Pairing of 44 active electrons in levels of a periodic 6×6 tight-binding lattice: quasi-spin bounds

Above two frozen levels, the model keeps seven levels at ε = 0, 1, 2, 3, 4, 5, 6 (in model units), with room for Ω = 4, 4, 10, 4, 4, 4, 1 time-reversed pairs. All 44 electrons are paired (seniority 0). With p_j pairs in level j, and S₊ = Σ S_j₊ creating a pair in any state,
H = 2 p₂ + 4 p₃ + 6 p₄ + 8 p₅ + 10 p₆ + 12 p₇ − G S₊S₋, G = 1.
Bound the lowest energy E in this sector.

Bounds are rounded outwards (lower ones down, upper ones up), and the terms that go into them to the safe side. Gaps come from the printed numbers, unless stated otherwise.

The levels are quasi-spins 2, 2, 5, 2, 2, 2, 1/2, with S_j₊S_j₋ = p_j(Ω_j − p_j + 1). The Fermi sea p = (4, 4, 10, 4, 0, 0, 0) gives E ≤ 72 − 1·(4·1 + 4·1 + 10·1 + 4·1) = 50. The total quasi-spin is ≤ 31/2, so its Casimir gives S₊S₋ ≤ 22·10 = 220 and E ≥ 72 − 1·220 = −148. The state φ that attains 220 fills each level to 22/31, and has energy (22/31)·156 − 220 ≤ −109.2.

Cauchy–Schwarz. Here the hole ordering S₊S₋ = S₋S₊ + 13 does better. With weights w = 0.13, 0.13, 0.28, 0.13, 0.13, 0.14, 0.06 of sum 1, S₋S₊ ≤ Σ S_j₋S_j₊/w_j, so H ≥ Σ f_j(p_j) − 13 with convex f_j:
f₁ = −(1/0.13)(p + 1)(4 − p), increments −15.4, 0, 15.4, 30.8
f₂ = 2 p − (1/0.13)(p + 1)(4 − p), increments −13.4, 2.0, 17.4, 32.8
f₃ = 4 p − (1/0.28)(p + 1)(10 − p), increments −24.6, −17.4, −10.3, −3.1, …, 39.7
f₄ = 6 p − (1/0.13)(p + 1)(4 − p), increments −9.4, 6.0, 21.4, 36.8
f₅ = 8 p − (1/0.13)(p + 1)(4 − p), increments −7.4, 8.0, 23.4, 38.8
f₆ = 10 p − (1/0.14)(p + 1)(4 − p), increments −4.3, 10.0, 24.3, 38.6
f₇ = 12 p − (1/0.06)(p + 1)(1 − p), increments 28.7
The 22 smallest increments end at 24.3 (next: 25.4) and give p = (3, 3, 7, 3, 3, 3, 0), so E ≥ −30.77 − 24.77 − 57.72 − 12.77 − 6.77 + 1.42 − 16.67 − 13 ≥ −161.1.

Pair vibrations (RPA). Close the lowest four levels, with 22 pairs and energy 72. Let b = S_j₋/√Ω_j above and S_j₊/√Ω_j below. Then b†b is at most the number of excitations and [b, b†] ≤ 1, so Bogoliubov's sum of squares for true bosons, if stable, still bounds H from below. Give the bosons the coupling 0.07, and bound the other 0.93 of G by the Casimir. The modes solve
4/z + 4/(z − 2) + 10/(z − 4) + 4/(z − 6) + 4/(8 − z) + 4/(10 − z) + 1/(12 − z) = 1/0.07.
At z = 6.97 the left side is at most 0.574 + 0.805 + 3.368 + 4.124 + 3.884 + 1.321 + 0.199 < 1/0.07, so this chemical potential is stable, and the roots below that are ≤ 0.22, 2.23, 4.77 and 6.97. Their shifts from the closed levels give the zero-point energy, so E ≥ 72 − (0.22 − 0) − (2.23 − 2) − (4.77 − 4) − (6.97 − 6) − 0.93·220 ≥ −134.8.

Two-level pieces. Write H as a sum of six pieces, each with one step of the spectrum and a share of G, so that E is at least the sum of their minima. With q pairs above level k, a piece is tridiagonal in q, for two quasi-spins that Perron–Frobenius makes maximal.
k | piece | quasi-spins | q | lowest ≥
1 | 2 q − 0.12 S₊S₋ | 2, 27/2 | 18 to 22 | 11.26
2 | 2 q − 0.18 S₊S₋ | 4, 23/2 | 14 to 22 | −7.79
3 | 2 q − 0.22 S₊S₋ | 9, 13/2 | 4 to 13 | −30.91
4 | 2 q − 0.21 S₊S₋ | 11, 9/2 | 0 to 9 | −34.31
5 | 2 q − 0.18 S₊S₋ | 13, 5/2 | 0 to 5 | −33.21
6 | 2 q − 0.09 S₊S₋ | 15, 1/2 | 0 to 1 | −18.74
Piece 1 has diagonal (13.92, 16.76, 20.08, 23.88, 28.16) and off-diagonal −0.12·(√684, √960, √882, √528). Shifted by −11.26, its pivots are 2.66, 1.80, 1.13, 1.36, 11 > 0.
Piece 5 has diagonal (−19.8, −21.58, −22.64, −22.98, −22.6, −21.5) and off-diagonal −0.18·(√550, √1008, √1260, √1216, √810). Shifted by 33.21, its pivots are 13.4, 10.3, 7.40, 4.71, 2.25, 0.048 > 0.
Piece 6 has diagonal (−17.82, −16.99) and off-diagonal −0.09·(√198). Shifted by 18.74, its pivots are 0.920, 0.0067 > 0.
Summing all six, E ≥ −113.70.

Barta. No off-diagonal element of H is positive, so E is at least the least local energy Hψ/ψ of any ψ > 0. With the amplitude Π x_j^p_j on each placement of the 22 pairs, Hψ/ψ = Σ 2ε_j p_j − G[22 + (Σ p_j/x_j)(Σ (Ω_j − p_j) x_j)]. For x = 1, 0.9452, 0.8897, 0.8353, 0.778, 0.7248, 0.6818, the five lowest of the 2,379 fillings p and the highest are
(4, 4, 10, 0, 4, 0, 0): 80 − 1·(22 + 24.6131·6.9222) ≥ −112.38
(0, 0, 9, 4, 4, 4, 1): 144 − 1·(22 + 27.0314·8.6705) ≥ −112.38
(4, 4, 10, 4, 0, 0, 0): 72 − 1·(22 + 24.261·6.693) ≥ −112.38
(4, 0, 5, 4, 4, 4, 1): 128 − 1·(22 + 26.5355·8.2293) ≥ −112.37
(4, 4, 6, 0, 4, 4, 0): 104 − 1·(22 + 25.636·7.5818) ≥ −112.37
(0, 4, 10, 4, 3, 0, 1): 108 − 1·(22 + 25.5831·7.6772) ≥ −110.41
So E ≥ −112.38.

The projected BCS state (S₁₊ + 0.94 S₂₊ + 0.88 S₃₊ + 0.83 S₄₊ + 0.78 S₅₊ + 0.72 S₆₊ + 0.68 S₇₊)²²|0⟩/22! has a squared norm of about 20385, the t²² coefficient of (1 + t)⁴ (1 + 0.8836 t)⁴ (1 + 0.7744 t)¹⁰ (1 + 0.6889 t)⁴ (1 + 0.6084 t)⁴ (1 + 0.5184 t)⁴ (1 + 0.4624 t). It has ⟨p⟩ ≈ 3.10, 3.01, 7.25, 2.80, 2.69, 2.54, 0.607 and, from unrounded values, Σ 2ε_j⟨p_j⟩ ≤ 106.0733 and ⟨S₊S₋⟩ ≥ 217.6845, so E ≤ 106.0733 − 1·217.6845 ≤ −111.611. Barta's least and greatest local energies Hψ/ψ for a converged ψ > 0 (2,379 components, 0.1 s) give −111.615 ≤ E ≤ −111.614, with ⟨p⟩ ≈ 3.10, 3.01, 7.27, 2.80, 2.68, 2.55, 0.604. That upper bound is a gain of 161.614 on the sea, of which this projected state misses 0.0019%.

The column G = 1 gives the gap from each lower bound above to −111.614, as a share of that gain. The other two use their own gains, and retuned, unrounded bounds.
method | G = 0.25 | G = 1 | G = 4 | time
Casimir | 147% | 23% | 5.1% | <1 ms
Cauchy–Schwarz | 64% | 31% | 25% | 90 ms
bosons | 81% | 14% | 3.3% | 0.2 s
two-level pieces | 24% | 1.3% | 0.069% | 0.2 s
Barta | 14% | 0.47% | 0.024% | 90 ms